Which excitation classes a density-matrix bound needs: PdCl₄²⁻, (10e, 7o)

The model geometry is planar D4h, with these bond lengths in Å: each Pd–Cl 2.31. H is the Coulomb Hamiltonian of 10 electrons in the 7 natural orbitals of a ¹Ag CASSCF/def2-SVP (core potential on Pd) solution, with 39 inner orbitals (10 ag, 2 b₁g, 2 b₂g, 4 b₃g, 8 b₁u, 8 b₂u, 5 b₃u) kept full. This finite model is defined by its integrals in double precision, and its lower bounds say nothing about the continuum.

Orbitals (D2h labels; main atomic weights; outer means beyond the valence shells):
1 (b₃g), 2 (b₁g), 3 (b₂g), 4 (ag): Pd 4d
5 (ag): σ(Pd–Cl); Cl 3p 63%, Pd 4d 37%
6 (ag): σ*(Pd–Cl); Pd 4d 59%, Cl 3p 34%
7 (ag): partly outer Pd d

The determinant Φ with occupations |2222200⟩ lies at −1964.5488 hartree. E is H's lowest singlet eigenvalue, in millihartree (mEh) from there, and −E will be called the correlation energy. If operators are sorted by whether each index is filled or empty in Φ, which classes tighten the lower bound?

Energy bounds are rounded outwards (lower ones down, upper ones up). The gaps and percentages that follow come from the printed numbers.

⟨H⟩ is linear in the one- and two-electron density matrices (the moments), so its minimum under conditions that every state obeys is a lower bound, here certified in interval arithmetic. The minimizing moments are called the optimum. With annihilators a, occupations n = a†a and their total N, ⟨B†B⟩ ≥ 0 for any linear combination B of monomials aa (D), a†a† (Q) or a†a (G). For aaa (T1) or a†aa (T2), the three-electron terms cancel in ⟨B†B + BB†⟩ ≥ 0. The moments are spin-invariant, and obey the sum rules ⟨X(N − 10)⟩ = ⟨XS_z⟩ = 0 for X = 1 or a†a.

Full CI (61 ¹Ag functions) gives a state Ψ with the leading weights |2222200⟩ 0.965, |2222020⟩ 0.011, |2221111⟩ 0.0090, |2220220⟩ 0.0042, |2202220⟩ 0.0036, |2022220⟩ 0.0036 and occupations 1.999, 1.993, 1.993, 1.978, 1.968, 0.056, 0.014. Ψ proves E ≤ −27.9612 and is numerically exact, so a lower bound's gap to that is its own slack. DQG gives E ≥ −28.691 in 0.2 s, a gap of 0.7298 mEh, or 2.6% of the correlation energy.

Write o for an annihilator on the filled orbitals 1, 2, 3, 4 and 5, and v for one on the empty 6 and 7. The column Φ has ⟨B†B⟩, or ⟨B†B + BB†⟩, in Φ for a monomial B on distinct spin orbitals. Moments are uncertified. Barring one class of monomials from the B of DQG gives:
class | monomials | Φ | E ≥ without it | factor on the gap
oo (D) | C(10,2) = 45 | 1 | −28.944 | ×1.35
ov (D) | 10×4 = 40 | 0 | −28.721 | ×1.04
vv (D) | C(4,2) = 6 | 0 | −28.945 | ×1.35
o†o† (Q) | C(10,2) = 45 | 0 | −39.06 | ×15.2
o†v† (Q) | 10×4 = 40 | 0 | −29.694 | ×2.37
v†v† (Q) | C(4,2) = 6 | 1 | −33.80 | ×8.00
o†o (G) | 10×10 = 100 | 0 | −29.509 | ×2.12
o†v (G) | 10×4 = 40 | 0 | −92.2 | ×88.0
v†o (G) | 4×10 = 40 | 1 | −84.8 | ×77.9
v†v (G) | 4×4 = 16 | 0 | −29.412 | ×1.99

Without vv, the optimum violates D, for example on orbitals 4 [Pd 4d], 5 [σ(Pd–Cl)], 6 [σ*(Pd–Cl)] and 7 [partly outer Pd d]. Take B₁ = a₄↓a₄↑, B₂ = a₆↓a₅↑ and B₃ = a₇↓a₇↑.
rounded mean of | Ψ | optimum
B₁†B₁ = n₄↑n₄↓ | 0.9842 | 0.9850
B₂†B₂ = n₅↑n₆↓ | 0.0166 | 0.0153
B₃†B₃ = n₇↑n₇↓ | 0.0023 | 0.0030
B₁†B₂ = a†₄↑a†₄↓a₆↓a₅↑ | −0.0001 | −0.0004
B₁†B₃ = a†₄↑a†₄↓a₇↓a₇↑ | −0.0450 | −0.0562
B₂†B₃ = a†₅↑a†₆↓a₇↓a₇↑ | 0.0006 | −0.0030
For B = B₁ + 3B₂ + 14B₃, the last column gives ⟨B†B⟩ = 0.9850 + 9×0.0153 + 196×0.0030 − 6×0.0004 − 28×0.0562 − 84×0.0030 = −0.1173, against 0.3742 in Ψ.

Without o†o†, the optimum violates Q, for example on orbital 5 [σ(Pd–Cl)]. For B = a†₅↑a†₅↓, B†B = (1−n₅↑)(1−n₅↓) = 1 − n₅↑ − n₅↓ + n₅↑n₅↓ has the mean 0.011 in Ψ, but −0.012 in that optimum.

Without o†v, the optimum violates G, for example on orbitals 4 [Pd 4d], 5 [σ(Pd–Cl)], 6 [σ*(Pd–Cl)] and 7 [partly outer Pd d]. Take B₁ = a†₆↑a₅↑, B₂ = a†₄↑a₇↑ and B₃ = a†₅↓a₆↓.
rounded mean of | Ψ | optimum
B₁†B₁ = n₅↑(1−n₆↑) = n₅↑ − n₅↑n₆↑ | 0.972 | 0.932
B₂†B₂ = (1−n₄↑)n₇↑ = n₇↑ − n₄↑n₇↑ | 0.007 | 0.065
B₃†B₃ = (1−n₅↓)n₆↓ = n₆↓ − n₅↓n₆↓ | 0.016 | 0.063
B₁†B₂ = a†₅↑a₆↑a†₄↑a₇↑ = −a†₄↑a†₅↑a₇↑a₆↑ | 0.040 | 0.232
B₁†B₃ = a†₅↑a₆↑a†₅↓a₆↓ = a†₅↑a†₅↓a₆↓a₆↑ | −0.103 | −0.226
B₂†B₃ = a†₇↑a₄↑a†₅↓a₆↓ = −a†₅↓a†₇↑a₆↓a₄↑ | −0.006 | 0.005
For B = B₁ − 2B₂ + 2B₃, the last column gives ⟨B†B⟩ = 0.932 + 4×0.065 + 4×0.063 − 4×0.232 − 4×0.226 − 8×0.005 = −0.428, against 0.540 in Ψ.

Now add one three-index class to DQG. An eigenvalue is the least value of a condition's mean square over B with coefficients of norm 1, here at the DQG optimum (– if above −10⁻⁵).
class | monomials | Φ | eigenvalue | E ≥ | gap closed
ooo (T1) | C(10,3) = 120 | 1 | – | −28.691 | 0%
oov (T1) | C(10,2)×4 = 180 | 0 | −0.00024 | −28.682 | 1.2%
ovv (T1) | 10×C(4,2) = 60 | 0 | −0.00040 | −28.661 | 4.1%
vvv (T1) | C(4,3) = 4 | 1 | – | −28.691 | 0%
o†oo (T2) | 10×C(10,2) = 450 | 0 | −0.00004 | −28.688 | 0.4%
o†ov (T2) | 10×10×4 = 400 | 0 | −0.00073 | −28.617 | 10%
o†vv (T2) | 10×C(4,2) = 60 | 1 | – | −28.691 | 0%
v†oo (T2) | 4×C(10,2) = 180 | 1 | – | −28.691 | 0%
v†ov (T2) | 4×10×4 = 160 | 0 | −0.00078 | −28.625 | 9.0%
v†vv (T2) | 4×C(4,2) = 24 | 0 | – | −28.691 | 0%

Within o†ov, the DQG optimum violates T2, for example on orbitals 4 [Pd 4d], 5 [σ(Pd–Cl)] and 7 [partly outer Pd d]. Take B₁ = a†₅↓a₇↑a₅↑ and B₂ = a†₄↓a₇↑a₄↑ (braces are anticommutators).
rounded mean of | Ψ | DQG
{B₁†, B₁} = n₅↑(1−n₅↓)n₇↑ + (1−n₅↑)n₅↓(1−n₇↑) = n₅↓ − n₅↑n₅↓ + n₅↑n₇↑ − n₅↓n₇↑ | 0.00554 | 0.00547
{B₂†, B₂} = n₄↑(1−n₄↓)n₇↑ + (1−n₄↑)n₄↓(1−n₇↑) | 0.00028 | 0.00023
{B₁†, B₂} = [n₇↑ + (1−n₇↑)]a†₄↓a†₅↑a₅↓a₄↑ = a†₄↓a†₅↑a₅↓a₄↑ | −0.00124 | −0.00145
In the last column the cross term's size exceeds the Cauchy–Schwarz limit √(0.00547×0.00023) = 0.00112. For B = B₁ + 3B₂, ⟨B†B + BB†⟩ = 0.00547 + 9×0.00023 − 6×0.00145 = −0.00116, against 0.00062 in Ψ. Alone, this 2×2 block gives E ≥ −28.683, closing 1.1% of the gap.

Two classes in the same B also bring their cross terms. The best six of the 21 pairs within T1 or T2:
pair | their separate shares | E ≥ | gap closed
o†ov with v†ov | 10% and 9.0% | −28.444 | 34%
o†ov with v†oo | 10% and 0% | −28.495 | 27%
ooo with ovv | 0% and 4.1% | −28.507 | 25%
o†ov with v†vv | 10% and 0% | −28.533 | 22%
o†vv with v†ov | 0% and 9.0% | −28.546 | 20%
o†oo with o†ov | 0.4% and 10% | −28.559 | 18%

Across o†ov and v†ov, the DQG optimum violates T2, for example on orbitals 4 [Pd 4d], 5 [σ(Pd–Cl)], 6 [σ*(Pd–Cl)] and 7 [partly outer Pd d]. Take B₁ = a†₅↓a₆↑a₄↓, B₂ = a†₆↓a₇↓a₅↑ and B₃ = a†₆↓a₆↑a₄↓, with {B₁†, B₂} = 0.
rounded mean of | Ψ | DQG
{B₁†, B₁} = n₄↓(1−n₅↓)n₆↑ + (1−n₄↓)n₅↓(1−n₆↑) = n₅↓ − n₄↓n₅↓ + n₄↓n₆↑ − n₅↓n₆↑ | 0.01318 | 0.01461
{B₂†, B₂} = n₅↑(1−n₆↓)n₇↓ + (1−n₅↑)n₆↓(1−n₇↓) | 0.01322 | 0.01459
{B₃†, B₃} = n₄↓n₆↑(1−n₆↓) + (1−n₄↓)(1−n₆↑)n₆↓ | 0.00362 | 0.00296
{B₁†, B₃} = −[n₄↓n₆↑ − (1−n₄↓)(1−n₆↑)]a†₆↓a₅↓ = (1 − n₄↓ − n₆↑)a†₆↓a₅↓ | −0.00086 | −0.00239
{B₂†, B₃} = [(1−n₆↓) + n₆↓]a†₅↑a†₇↓a₆↑a₄↓ = a†₅↑a†₇↓a₆↑a₄↓ | 0.00591 | 0.00670
For B = B₁ − 2B₂ + 4B₃, the last column gives ⟨B†B + BB†⟩ = 0.01461 + 4×0.01459 + 16×0.00296 − 8×0.00239 − 16×0.00670 = −0.00599, against 0.02254 in Ψ. Alone, this 3×3 block gives E ≥ −28.681, closing 1.4% of the gap.

Across o†ov and v†oo, the DQG optimum violates T2, for example on orbitals 4 [Pd 4d], 5 [σ(Pd–Cl)], 6 [σ*(Pd–Cl)] and 7 [partly outer Pd d]. Take B₁ = a†₆↑a₅↑a₄↑, B₂ = a†₅↓a₆↑a₄↓ and B₃ = a†₅↓a₇↓a₅↑, with {B₁†, B₂} = 0.
rounded mean of | Ψ | DQG
{B₁†, B₁} = n₄↑n₅↑(1−n₆↑) + (1−n₄↑)(1−n₅↑)n₆↑ = n₆↑ + n₄↑n₅↑ − n₄↑n₆↑ − n₅↑n₆↑ | 0.96906 | 0.96785
{B₂†, B₂} = n₄↓(1−n₅↓)n₆↑ + (1−n₄↓)n₅↓(1−n₆↑) | 0.01318 | 0.01461
{B₃†, B₃} = n₅↑(1−n₅↓)n₇↓ + (1−n₅↑)n₅↓(1−n₇↓) | 0.00362 | 0.00303
{B₁†, B₃} = −[n₅↑ + (1−n₅↑)]a†₄↑a†₅↓a₇↓a₆↑ = −a†₄↑a†₅↓a₇↓a₆↑ | −0.01178 | −0.01258
{B₂†, B₃} = [(1−n₅↓) + n₅↓]a†₄↓a†₆↑a₇↓a₅↑ = a†₄↓a†₆↑a₇↓a₅↑ | 0.00591 | 0.00670
For B = B₁ − 21B₂ + 46B₃, the last column gives ⟨B†B + BB†⟩ = 0.96785 + 441×0.01461 + 2116×0.00303 − 92×0.01258 − 1932×0.00670 = −0.27942, against 1.93948 in Ψ. Alone, this 3×3 block gives E ≥ −28.687, closing 0.5% of the gap.

From the best pair, classes are added according to the eigenvalue that they expose at the last optimum.
added | eigenvalue | spin-adapted operators | E ≥ | gap over −E | DQG gap closed | seconds
o†ov, v†ov | −0.0013 | 210 | −28.444 | 1.7% | 34% | 0.4
o†vv | −0.00054 | 235 | −28.267 | 1.1% | 58% | 0.5
v†oo | −0.00038 | 305 | −28.1323 | 0.61% | 77% | 0.6
o†oo | −0.00018 | 480 | −28.0260 | 0.23% | 91% | 1.2
v†vv | −0.00006 | 490 | −27.9865 | 0.090% | 97% | 1.1
ooo, oov, ovv, vvv | not calculated | 637 | −27.9865 | 0.090% | 97% | 1.2

With 33% of the operators, o†ov and v†ov bring 35% of what all of T1 and T2 bring.